Smearing bounds for a quantum plasma of three species

Point charges Z fill space on a rigid background of charge density −3/(4πr_s³), with Coulomb forces, in Hartree units. We bound the ground-state energy per particle, ε, at r_s = 0.08, 0.8, 5 and 10.

Species | Fixed share | Z | Mass | Statistics
A | 0.6 | 1 | 1 | Bose
B | 0.1 | 2 | 2 | Fermi, four flavours
C | 0.3 | 3 | 3 | Bose

Bounds are rounded outwards (lower ones down, upper ones up) unless marked ≈, and each species' trial energy is rounded up. Gaps come from the printed numbers.

Following Lieb and Narnhofer, smear each charge over a radius R, with a share Q(y) of it within yR. By Newton's theorem that lowers the repulsion, and with the self-energies Z²α/R added the electrostatic energy is positive. Here α = (1 + ∫₀¹Q²/y² dy)/2. The background costs ZβR²/(2r_s³) more, with β = ∫₀¹y² dQ. The best R = r_s∛(Zα/β) bounds the potential energy by −cZ^(5/3)/r_s, where c = (3/2)∛(α²β).

(a) The density ∝ y(1 + 5y)(1 − y³) has Q = (14/27)y⁴ + (56/27)y⁵ − (8/27)y⁷ − (35/27)y⁸, so Q²/y² = (196/729)y⁶ + (1568/729)y⁷ + (3136/729)y⁸ − (224/729)y⁹ − (1876/729)y¹⁰ − (3920/729)y¹¹ + (64/729)y¹² + (560/729)y¹³ + (1225/729)y¹⁴. Then 2α = 1 + 28/729 + 196/729 + 3136/6561 − 112/3645 − 1876/8019 − 980/2187 + 64/9477 + 40/729 + 245/2187 = 5845696/4691115, and β = 28/81 + 40/27 − 56/243 − 28/27 = 136/243. So ∛(α/β) = 1.036 and c ≤ 0.9018.

(b) The density ∝ y³(1 + 5y²)(1 − y⁵) has Q = (572/1085)y⁶ + (429/217)y⁸ − (312/1085)y¹¹ − (264/217)y¹³, so Q²/y² = (327184/1177225)y¹⁰ + (490776/235445)y¹² + (184041/47089)y¹⁴ − (356928/1177225)y¹⁵ − (569712/235445)y¹⁷ − (226512/47089)y¹⁹ + (97344/1177225)y²⁰ + (164736/235445)y²² + (69696/47089)y²⁴. Then 2α = 1 + 29744/1177225 + 37752/235445 + 61347/235445 − 22308/1177225 − 94952/706335 − 56628/235445 + 32448/8240575 + 164736/5415235 + 69696/1177225 = 651521728/568599675, and β = 429/1085 + 1716/1085 − 264/1085 − 1144/1085 = 737/1085. So ∛(α/β) = 0.9448 and c ≤ 0.9096.

(c) The density ∝ (1 + 4y²)(1 − y)/y has Q = (15/11)y² − (10/11)y³ + (30/11)y⁴ − (24/11)y⁵, so Q²/y² = (225/121)y² − (300/121)y³ + (1000/121)y⁴ − (120/11)y⁵ + (1380/121)y⁶ − (1440/121)y⁷ + (576/121)y⁸. Then 2α = 1 + 75/121 − 75/121 + 200/121 − 20/11 + 1380/847 − 180/121 + 64/121 = 1275/847, and β = 15/22 − 6/11 + 20/11 − 120/77 = 61/154. So ∛(α/β) = 1.239 and c ≤ 0.9116.

The uniform ball has α = β = 3/5 and c = 9/10, the best of these. Here ⟨Z^(5/3)⟩ = 0.6 + 0.1 × 3.174802 + 0.3 × 6.240251 = 2.789556, which one radius for all would raise to ∛(⟨Z²⟩²⟨Z⟩) = ∛(3.7² × 1.7) = 2.855075. Ideal Fermi seas bound the kinetic energy by (0.1 × 0.05264134)/r_s² ≈ 0.005264134/r_s². From above, fermions take the best of a Fermi sea, a polarized one and a polarized determinant of Gaussians on a bcc lattice while bosons take a Bogoliubov state or a bcc crystal of Gaussians. The species are either mixed but independent, or apart in neutral domains, and the table has each one's energy per particle.

r_s | 0.08 | 0.8 | 5 | 10
ε ≥, uniform balls of one radius | −31.30 | −3.204 | −0.5138 | −0.2570
ε ≥, (a) | −30.63 | −3.137 | −0.5030 | −0.2516
ε ≥, (b) | −30.90 | −3.164 | −0.5073 | −0.2537
ε ≥, (c) | −30.97 | −3.171 | −0.5084 | −0.2543
ε ≥, uniform balls with R ∝ ∛Z | −30.56 | −3.131 | −0.5020 | −0.2511
A mixed | −1.84 (Bogoliubov) | −0.263 (Bogoliubov) | −0.0486 (crystal) | −0.0351 (crystal)
B mixed | 1.16 (sea) | −1.027 (crystal) | −0.2326 (crystal) | −0.1230 (crystal)
C mixed | −20.80 (Bogoliubov) | −4.126 (crystal) | −0.8069 (crystal) | −0.4177 (crystal)
ε ≤, mixed | −7.22 | −1.498 | −0.2944 | −0.1586
A apart | −2.43 (Bogoliubov) | −0.357 (Bogoliubov) | −0.0668 (Bogoliubov) | −0.0426 (crystal)
B apart | 19.83 (sea) | −1.462 (crystal) | −0.4343 (crystal) | −0.2369 (crystal)
C apart | −25.37 (Bogoliubov) | −4.891 (crystal) | −0.9839 (crystal) | −0.5116 (crystal)
ε ≤, apart | −7.08 | −1.827 | −0.3786 | −0.2027
best gap/(0.9⟨Z^(5/3)⟩/r_s) | 74% | 42% | 25% | 19%